Spectral gap of a quantum graph with 13 vertices and 19 wires

The wires are BD, BG, BJ, DG of length 1; CF, DE, EH, FH, IM of length 2; CE, FI, HJ of length 3; AB, AC, AF, GL, HK, IK, JK of length 4. The Hamiltonian is −d²/dx², with ψ continuous and outgoing slopes that add up to zero at each vertex, so λ₁ = 0. Bound the gap λ₂. How far does it rise when two vertices are merged?

Bounds are rounded outwards (lower ones down, upper ones up). Percentages and ratios come from the printed bounds.

Cutting GL or IM disconnects the graph, so rearrangement compares it only with an interval of the same length 51 (Nicaise): λ₂ ≥ π²/2601 ≥ 0.00379.

From above, take ψ linear on each wire, with A = 1, B = 4, C = 0, D = 4, E = 2, F = −2, G = 5, H = 0, I = −7, J = 2, K = −4, L = 10, M = −8.

wire | ℓ | ∫ψ′² | ∫ψ | ∫ψ²
AB | 4 | 9/4 | 10 | 28
AC | 4 | 1/4 | 2 | 4/3
AF | 4 | 9/4 | −2 | 4
BD | 1 | 0 | 4 | 16
BG | 1 | 1 | 9/2 | 61/3
BJ | 1 | 4 | 3 | 28/3
CE | 3 | 4/3 | 3 | 4
CF | 2 | 2 | −2 | 8/3
DE | 2 | 2 | 6 | 56/3
DG | 1 | 1 | 9/2 | 61/3
EH | 2 | 2 | 2 | 8/3
FH | 2 | 2 | −2 | 8/3
FI | 3 | 25/3 | −27/2 | 67
GL | 4 | 25/4 | 30 | 700/3
HJ | 3 | 4/3 | 3 | 4
HK | 4 | 4 | −8 | 64/3
IK | 4 | 9/4 | −22 | 124
IM | 2 | 1/2 | −15 | 338/3
JK | 4 | 9 | −4 | 16
all | 51 | 207/4 | 7/2 | 2125/3

With its mean removed, λ₂ ≤ (207/4)/(2125/3 − (7/2)²/51) = 10557/144451 ≤ 0.07309.

On all such functions, ∫ψ′² − 0.069∫ψ² has the diagonal (0.474, 3.089, 0.8763, 2.408, 1.172, 1.330, 2.112, 1.330, 0.8763, 1.399, 0.474, 0.158, 0.454) and the off-diagonals −1.0115 for ℓ = 1, −0.523 for ℓ = 2, −0.3678 for ℓ = 3 and −0.296 for ℓ = 4. Of its pivots 0.474, 2.90, 0.680, 2.05, 0.821, 0.143, −0.672, 7.13, 0.988, 1.25, 0.420, 0.073, 0.028, one is negative, so these functions' gap exceeds 0.069. The rest of a general ψ vanishes at the vertices, adds its energy without a cross term, and costs at least π²/16. By Cauchy–Schwarz, 1/λ₂ ≤ 1/0.069 + 16/π², so λ₂ ≥ 0.06205. Dividing the wires into equal elements, the same two arguments give:

length | nodes | lower | upper | width/upper | time
1 | 45 | 0.06725 | 0.06772 | 0.69% | 3 ms
1/2 | 96 | 0.06731 | 0.06743 | 0.18% | 6 ms
1/4 | 198 | 0.067328 | 0.067358 | 0.045% | 30 ms
1/8 | 402 | 0.0673325 | 0.0673399 | 0.011% | 0.1 s

On a wire of length ℓ, a solution of energy k² is fixed by its end values, which allows an exact count. The number of levels below k² is Σ⌊kℓ/π⌋ plus the number of negative Gaussian pivots of the vertex matrix with diagonal Σ cot kℓ and off-diagonals −1/sin kℓ.

Here every kℓ is below π, so only the pivots count.

k | pivots, A to M | count
0.25948 | 1.77, 11.1, 2.54, 7.89, 3.12, 0.128, −24.0, 15.3, 3.70, 4.52, 1.47, 0.236, 0.00019 | 1
0.25949 | 1.77, 11.1, 2.54, 7.89, 3.12, 0.127, −24.2, 15.3, 3.70, 4.52, 1.47, 0.236, −5.8×10⁻⁵ | 2

The count alone gives 0.0673298 ≤ λ₂ ≤ 0.0673351, and its lower bound is 18 times the first one. The elements' best lower bound is sharper, so in all 0.0673325 ≤ λ₂ ≤ 0.0673351.

Merging is one constraint, so the new gap lies between λ₂ and λ₃. The same count gives λ₃ ≤ 0.09115, and is repeated for eight of the 78 pairs, starting where the trial ψ differs most.

merged | trial ψ at its vertices | new λ₂ ≥ | new λ₂ ≤ | change of midpoint
L with M | 10, −8 | 0.089928 | 0.089929 | +34%
E with M | 2, −8 | 0.081707 | 0.081708 | +21%
D with K | 4, −4 | 0.084990 | 0.084991 | +26%
E with K | 2, −4 | 0.074634 | 0.074635 | +11%
C with D | 0, 4 | 0.072334 | 0.072335 | +7.4%
G with J | 5, 2 | 0.077192 | 0.077193 | +15%
F with K | −2, −4 | 0.068066 | 0.068067 | +1.1%
E with J | 2, 2 | 0.067358 | 0.067360 | +0.04%

Among these, the largest rise is 34%, for L with M.